From DQG towards DQG+T1+T2, one inequality at a time: HPB⁻ with B–P at 2.1 Å, (8e, 8o)

The model geometry is Cs, with these bond lengths in Å: B–P 1.79; P–H 1.49. Angle: H–P–B 57°. From there B–P is set to 2.1 Å, the pieces moving rigidly. H is the Coulomb Hamiltonian of 8 electrons in the 8 natural orbitals of a ¹A′ CASSCF/cc-pVDZ solution, with 7 inner orbitals (6 a′, 1 a″) kept full. This finite model is defined by its integrals in double precision, and its lower bounds say nothing about the continuum.

Orbitals (Cs labels; main atomic weights):
1 (a′): σ(B–P, P–H); P 3p 49%, H 1s 30%
2 (a′): σ(B–P); P 3p 58%, B 2p 17%
3 (a″): π(B–P); P 3p 76%, B 2p 23%
4 (a′): on B; B 2s 62%, B 2p 32%
5 (a″): π*(B–P); B 2p 74%, P 3p 24%
6 (a′): in-plane π*(B–P); B 2p 75%, P 3p 22%
7 (a′): σ*(B–P); B 2p 53%, P 3p 22%
8 (a′): σ*(P–H); P 3p 42%, H 1s 37%

The determinant Φ with occupations |22220000⟩ lies at −365.8734 hartree. E is H's lowest singlet eigenvalue, in millihartree (mEh) from there, and −E will be called the correlation energy. Starting from the DQG lower bound, how much does each short violated inequality of type T1 or T2 buy?

Energy bounds are rounded outwards (lower ones down, upper ones up). The gaps and percentages that follow come from the printed numbers.

⟨H⟩ is linear in the one- and two-electron density matrices (the moments), so its minimum under conditions that every state obeys is a lower bound, here certified in interval arithmetic. The minimizing moments are called the optimum. With annihilators a, occupations n = a†a and their total N, ⟨B†B⟩ ≥ 0 for any linear combination B of monomials aa (D), a†a† (Q) or a†a (G). For aaa (T1) or a†aa (T2), the three-electron terms cancel in ⟨B†B + BB†⟩ ≥ 0. The moments are spin-invariant, and obey the sum rules ⟨X(N − 8)⟩ = ⟨XS_z⟩ = 0 for X = 1 or a†a.

Full CI (924 ¹A′ functions) gives a state Ψ with the leading weights |22220000⟩ 0.892, |22022000⟩ 0.015, |22200200⟩ 0.015, |21121100⟩ 0.0088, |21121010⟩ 0.0052, |22202000⟩ 0.0048 and occupations 1.963, 1.950, 1.935, 1.925, 0.079, 0.070, 0.049, 0.028. Ψ proves E ≤ −92.367 and is numerically exact, so a lower bound's gap to that is its own slack. DQG gives E ≥ −113.9, a gap of 23% of the correlation energy, and DQG+T1+T2 gives E ≥ −93.317 (1.0%, in 4.3 s). Each step below finds a few monomials that expose a violation in the last optimum, imposes the condition on all their combinations (a small block of its matrix), and minimizes again. Progress is given as a share of the way from DQG to DQG+T1+T2. Moments are uncertified, and those of the DQG optimum include the occupations 1.951, 1.934, 1.908, 1.899, 0.101, 0.100, 0.062, 0.045.

Step 1. The optimum violates T1 on orbitals 2 [σ(B–P)], 4 [on B], 5 [π*(B–P)] and 6 [in-plane π*(B–P)]. Take B₁ = a₆↑a₅↑a₂↓ and B₂ = a₆↑a₅↑a₄↓ (braces are anticommutators).
rounded mean of | Ψ | DQG
{B₁†, B₁} = n₂↓n₅↑n₆↑ + (1−n₂↓)(1−n₅↑)(1−n₆↑) = 1 − n₂↓ − n₅↑ − n₆↑ + n₂↓n₅↑ + n₂↓n₆↑ + n₅↑n₆↑ | 0.015 | 0.014
{B₂†, B₂} = n₄↓n₅↑n₆↑ + (1−n₄↓)(1−n₅↑)(1−n₆↑) | 0.011 | 0.000
{B₁†, B₂} = [n₅↑n₆↑ − (1−n₅↑)(1−n₆↑)]a†₂↓a₄↓ = −(1 − n₅↑ − n₆↑)a†₂↓a₄↓ | −0.001 | −0.009
In the last column B₂ has a mean square of about zero, which by Cauchy–Schwarz leaves no room for such a cross term. For B = B₁ + 2B₂, ⟨B†B + BB†⟩ = 0.014 + 4×0.000 − 4×0.009 = −0.022, against 0.055 in Ψ. Then E ≥ −113.8, up by 0.1, and 0.5% of the way.

Step 2. The optimum violates T2 on orbitals 3 [π(B–P)], 5 [π*(B–P)] and 6 [in-plane π*(B–P)]. Take B₁ = a†₅↓a₆↑a₃↑ and B₂ = a†₆↓a₅↑a₃↑.
rounded mean of | Ψ | after step 1
{B₁†, B₁} = n₃↑(1−n₅↓)n₆↑ + (1−n₃↑)n₅↓(1−n₆↑) = n₅↓ − n₃↑n₅↓ + n₃↑n₆↑ − n₅↓n₆↑ | 0.046 | 0.052
{B₂†, B₂} = n₃↑n₅↑(1−n₆↓) + (1−n₃↑)(1−n₅↑)n₆↓ | 0.008 | −0.001
{B₁†, B₂} = −[n₃↑ + (1−n₃↑)]a†₆↑a†₆↓a₅↓a₅↑ = −a†₆↑a†₆↓a₅↓a₅↑ | −0.012 | −0.013
The last column's −0.001 for B₂ is already impossible, and the cross term makes it worse. For B = B₁ + 3B₂, ⟨B†B + BB†⟩ = 0.052 − 9×0.001 − 6×0.013 = −0.035, against 0.046 in Ψ. Then E ≥ −113.8, with no visible gain.

Step 3. The optimum violates T1 on orbitals 1 [σ(B–P, P–H)], 2 [σ(B–P)], 6 [in-plane π*(B–P)] and 8 [σ*(P–H)]. Take B₁ = a₈↑a₆↑a₂↑ and B₂ = a₈↑a₆↑a₁↑.
rounded mean of | Ψ | after step 2
{B₁†, B₁} = n₂↑n₆↑n₈↑ + (1−n₂↑)(1−n₆↑)(1−n₈↑) = 1 − n₂↑ − n₆↑ − n₈↑ + n₂↑n₆↑ + n₂↑n₈↑ + n₆↑n₈↑ | 0.0104 | 0.0083
{B₂†, B₂} = n₁↑n₆↑n₈↑ + (1−n₁↑)(1−n₆↑)(1−n₈↑) | 0.0063 | 0.0064
{B₁†, B₂} = [n₆↑n₈↑ − (1−n₆↑)(1−n₈↑)]a†₂↑a₁↑ = −(1 − n₆↑ − n₈↑)a†₂↑a₁↑ | −0.0054 | −0.0103
In the last column the cross term's size exceeds the Cauchy–Schwarz limit √(0.0083×0.0064) = 0.0073. For B = B₁ + B₂, ⟨B†B + BB†⟩ = 0.0083 + 0.0064 − 2×0.0103 = −0.0059, against 0.0059 in Ψ. Then E ≥ −113.7, up by 0.1, and 1.0% of the way.

Step 4. The optimum violates T1 on orbitals 1 [σ(B–P, P–H)], 3 [π(B–P)], 5 [π*(B–P)], 7 [σ*(B–P)] and 8 [σ*(P–H)]. Take B₁ = a₈↑a₇↑a₅↓ and B₂ = a₈↑a₃↓a₁↑.
rounded mean of | Ψ | after step 3
{B₁†, B₁} = n₅↓n₇↑n₈↑ + (1−n₅↓)(1−n₇↑)(1−n₈↑) = 1 − n₅↓ − n₇↑ − n₈↑ + n₅↓n₇↑ + n₅↓n₈↑ + n₇↑n₈↑ | 0.9298 | 0.9333
{B₂†, B₂} = n₁↑n₃↓n₈↑ + (1−n₁↑)(1−n₃↓)(1−n₈↑) | 0.0054 | 0.0004
{B₁†, B₂} = [n₈↑ + (1−n₈↑)]a†₅↓a†₇↑a₃↓a₁↑ = a†₅↓a†₇↑a₃↓a₁↑ | 0.0334 | 0.0545
In the last column the cross term's size exceeds the Cauchy–Schwarz limit √(0.9333×0.0004) = 0.0193. For B = B₁ − 11B₂, ⟨B†B + BB†⟩ = 0.9333 + 121×0.0004 − 22×0.0545 = −0.2173, against 0.8484 in Ψ. Then E ≥ −113.7, with no visible gain.

Step 5. The optimum violates T1 on orbitals 2 [σ(B–P)], 4 [on B], 5 [π*(B–P)], 6 [in-plane π*(B–P)] and 7 [σ*(B–P)]. Take B₁ = a₇↑a₅↑a₄↓, B₂ = a₆↑a₅↑a₂↓ and B₃ = a₆↑a₅↑a₄↓.
rounded mean of | Ψ | after step 4
{B₁†, B₁} = n₄↓n₅↑n₇↑ + (1−n₄↓)(1−n₅↑)(1−n₇↑) = 1 − n₄↓ − n₅↑ − n₇↑ + n₄↓n₅↑ + n₄↓n₇↑ + n₅↑n₇↑ | 0.0258 | 0.0224
{B₂†, B₂} = n₂↓n₅↑n₆↑ + (1−n₂↓)(1−n₅↑)(1−n₆↑) | 0.0152 | 0.0180
{B₃†, B₃} = n₄↓n₅↑n₆↑ + (1−n₄↓)(1−n₅↑)(1−n₆↑) | 0.0106 | 0.0034
{B₁†, B₂} = [n₅↑ + (1−n₅↑)]a†₄↓a†₇↑a₆↑a₂↓ = a†₄↓a†₇↑a₆↑a₂↓ | 0.0041 | 0.0061
{B₁†, B₃} = [n₄↓n₅↑ − (1−n₄↓)(1−n₅↑)]a†₇↑a₆↑ = −(1 − n₄↓ − n₅↑)a†₇↑a₆↑ | 0.0097 | 0.0106
{B₂†, B₃} = [n₅↑n₆↑ − (1−n₅↑)(1−n₆↑)]a†₂↓a₄↓ = −(1 − n₅↑ − n₆↑)a†₂↓a₄↓ | −0.0008 | −0.0078
For B = B₁ − B₂ − 2B₃, the last column gives ⟨B†B + BB†⟩ = 0.0224 + 0.0180 + 4×0.0034 − 2×0.0061 − 4×0.0106 − 4×0.0078 = −0.0318, against 0.0332 in Ψ. Then E ≥ −113.4, up by 0.3, and 2.4% of the way.

Step 6. The optimum violates T1 on orbitals 3 [π(B–P)], 5 [π*(B–P)] and 8 [σ*(P–H)]. For B = a₈↓a₅↑a₃↑, {B†, B} = n₃↑n₅↑n₈↓ + (1−n₃↑)(1−n₅↑)(1−n₈↓) = 1 − n₃↑ − n₅↑ − n₈↓ + n₃↑n₅↑ + n₃↑n₈↓ + n₅↑n₈↓ has the mean 0.001 in Ψ, but −0.003 in that optimum. Then E ≥ −113.4, with no visible gain.

Step 7. The optimum violates T1 on orbitals 1 [σ(B–P, P–H)], 3 [π(B–P)], 4 [on B], 5 [π*(B–P)], 7 [σ*(B–P)] and 8 [σ*(P–H)]. Take B₁ = a₈↑a₇↑a₅↓, B₂ = a₈↑a₄↑a₃↓ and B₃ = a₈↑a₃↓a₁↑.
rounded mean of | Ψ | after step 6
{B₁†, B₁} = n₅↓n₇↑n₈↑ + (1−n₅↓)(1−n₇↑)(1−n₈↑) = 1 − n₅↓ − n₇↑ − n₈↑ + n₅↓n₇↑ + n₅↓n₈↑ + n₇↑n₈↑ | 0.9298 | 0.9336
{B₂†, B₂} = n₃↓n₄↑n₈↑ + (1−n₃↓)(1−n₄↑)(1−n₈↑) | 0.0121 | 0.0102
{B₃†, B₃} = n₁↑n₃↓n₈↑ + (1−n₁↑)(1−n₃↓)(1−n₈↑) | 0.0054 | 0.0031
{B₁†, B₂} = [n₈↑ + (1−n₈↑)]a†₅↓a†₇↑a₄↑a₃↓ = a†₅↓a†₇↑a₄↑a₃↓ | −0.0257 | −0.0188
{B₁†, B₃} = [n₈↑ + (1−n₈↑)]a†₅↓a†₇↑a₃↓a₁↑ = a†₅↓a†₇↑a₃↓a₁↑ | 0.0334 | 0.0540
{B₂†, B₃} = −[n₃↓n₈↑ − (1−n₃↓)(1−n₈↑)]a†₄↑a₁↑ = (1 − n₃↓ − n₈↑)a†₄↑a₁↑ | 0.0013 | 0.0067
For B = B₁ + 5B₂ − 9B₃, the last column gives ⟨B†B + BB†⟩ = 0.9336 + 25×0.0102 + 81×0.0031 − 10×0.0188 − 18×0.0540 − 90×0.0067 = −0.3233, against 0.6945 in Ψ. Then E ≥ −113.2, up by 0.2, and 3.4% of the way.

Step 8. The optimum violates T1 on orbitals 1 [σ(B–P, P–H)], 2 [σ(B–P)], 7 [σ*(B–P)] and 8 [σ*(P–H)]. Take B₁ = a₇↓a₂↑a₁↑ and B₂ = a₈↓a₂↑a₁↑.
rounded mean of | Ψ | after step 7
{B₁†, B₁} = n₁↑n₂↑n₇↓ + (1−n₁↑)(1−n₂↑)(1−n₇↓) = 1 − n₁↑ − n₂↑ − n₇↓ + n₁↑n₂↑ + n₁↑n₇↓ + n₂↑n₇↓ | 0.0142 | 0.0074
{B₂†, B₂} = n₁↑n₂↑n₈↓ + (1−n₁↑)(1−n₂↑)(1−n₈↓) | 0.0049 | 0.0010
{B₁†, B₂} = [n₁↑n₂↑ − (1−n₁↑)(1−n₂↑)]a†₇↓a₈↓ = −(1 − n₁↑ − n₂↑)a†₇↓a₈↓ | −0.0022 | −0.0053
In the last column the cross term's size exceeds the Cauchy–Schwarz limit √(0.0074×0.0010) = 0.0027. For B = B₁ + 2B₂, ⟨B†B + BB†⟩ = 0.0074 + 4×0.0010 − 4×0.0053 = −0.0098, against 0.0250 in Ψ. Then E ≥ −113.2, with no visible gain.

Some later steps, taken in the same way:
step | type | the block's lowest eigenvalue | E ≥ | of the way | gap over −E
10 | T1 | −0.0019 | −113.1 | 3.9% | 22%
15 | T1 | −0.0017 | −113.0 | 4.4% | 22%
20 | T2 | −0.0023 | −112.7 | 5.8% | 22%
30 | T1 | −0.0014 | −112.2 | 8.3% | 21%
40 | T1 | −0.0024 | −111.6 | 11% | 21%

At step 10, withdrawing the block of step 1, 2, 3, 4, 5, 6, 7 or 8 would cost under 0.1, 0.1, 0.2, under 0.1, 0.4, under 0.1, 0.2 or 0.1 mEh. After step 40, the whole matrices still have an eigenvalue of −0.021 in T1 and −0.029 in T2.